5 + 4 unequal charges on the sphere S² with the Riesz repulsion 1/r²

9 classical particles lie on the unit sphere in ℝ³: 5 of kind A with charge q = 1 and 4 of kind B with charge q = 2. A pair at chord distance r has the energy qq′ times 1/r². Enclose the lowest total energy E₀.

Bounds are rounded outwards (lower ones down, upper ones up). Unless stated otherwise, gaps come from the printed bounds.

With t = x·y = 1 − r²/2, two unit charges have f(t) = 1/(2 − 2t). The zonal polynomials of S² are P₁ = t, P₂ = (3t² − 1)/2, P₃ = (5t³ − 3t)/2, P₄ = (35t⁴ − 30t² + 3)/8, … By the addition theorem, Σ_ij z_i z_j P_k(t_ij) ≥ 0 for any weights z.

First take z = q. Then any h = Σ c_k P_k ≤ f with c₁, c₂, … ≥ 0 gives E₀ ≥ [169c₀ − 21h(1)]/2, as Σq = 13 and Σq² = 21. That is the Delsarte–Yudin problem for M = 169/21 ≈ 8.048 equal particles. If their low multipoles vanished, a particle's partners would have Σ t^j = M⟨t^j⟩ − 1, with the uniform average ⟨t^j⟩, that is −1, 1.6825, −1, 0.6095, … The best h of degree m touches f at the nodes t of their Gauss or Radau rule, with weights w, and proves 10.5 Σ w f. The table uses the unrounded t and w.
m | t (w) | f(t) | lower bound
1 | −0.142 (7.05) | 0.4379 | 32.40
2 | −1 (1.61), 0.113 (5.43) | 0.2500, 0.5636 | 36.39
3 | −0.726 (2.75), 0.232 (4.3) | 0.2896, 0.6512 | 37.746

A single h touches f at the same t for all pairs, whatever their charges. Instead give pairs of the kinds a and b their own h_ab = c_ab + Σ G_k[a, b] P_k ≤ f. If the matrices G_k are positive semidefinite, each multipole term T_k = ½ Σ_ij q_i q_j G_k[a_i, a_j] P_k(t_ij) is nonnegative, and E is a constant plus Σ_pairs qq′(f − h_ab) + Σ T_k. A certificate of degree 3, checked in interval arithmetic, is
h_AA = 0.7309 + 0.883 P₁ + 0.568 P₂ + 0.241 P₃
h_AB = 0.6901 + 0.738 P₁ + 0.405 P₂ + 0.13 P₃
h_BB = 0.644 + 0.617 P₁ + 0.289 P₂ + 0.071 P₃
The G_k pass an exact positivity test, with determinants 0.00017, 0.00013, 0.00021. The constant is qq′c_ab for each pair, less ½q² Σ_k G_k[a, a] for each particle:
E₀ ≥ 10 × 0.7309 + 40 × 0.6901 + 24 × 0.644 − 2.5 × 1.692 − 8 × 0.977 = 38.323.

Semidefinite programs give the best certificates. The middle columns are the dual optimum's nearest shell with at least 0.05 partners, as t (partners), and are uncertified.
degree | A around A | A around B | B around B | lower bound | seconds
1 | −0.039 (4) | −0.123 (5) | −0.214 (3) | 32.50 | 0.05
2 | 0.265 (3.15) | 0.141 (3.76) | −0.004 (2.43) | 36.67 | 0.08
3 | 0.45 (1.86) | 0.275 (3.27) | 0.058 (1.84) | 38.343 | 0.1
4 | 0.445 (2.03) | 0.284 (3.02) | 0.068 (1.98) | 38.4005 | 0.1
7 | 0.442 (1.9) | 0.286 (3.12) | 0.069 (1.88) | 38.4066 | 0.3
14 | 0.443 (1.92) | 0.286 (3.1) | 0.07 (1.9) | 38.4069 | 0.5

The best of 800 numerical descents (point group C4v) has its nearest pairs in these ranges (up to four in a row).
pairs | t (partners) | energy of all such pairs
A around A | 0.5 (1.6), 0.004 (0.8), −0.71 (1.6) | 6.1915
A around B | 0.29 to 0.28 (3), −0.68 (2) | 21.4016
B around B | 0.08 (2), −0.84 (1) | 10.8927
So 38.4069 ≤ E₀ ≤ 38.4858. Relative to the upper bound, the gap is 1.9% with a single h of degree 3, and with matrices 16% at degree 1, 4.7% at 2, 0.37% at 3, 0.22% at 4, 0.21% at 7 and 0.21% at 14.

From unrounded values, the last gap comes from f − h on AA pairs (63%), T₄ (14%), T₃ (8%), T₅ (6%) and other terms, each no larger (9% in all). In the degree-14 certificate, the top eigenvectors of G₁, G₂, …, times the charges, weight a B 1.64, 1.37, 1.01, 0.35 times as much as an A, against the charge ratio 2.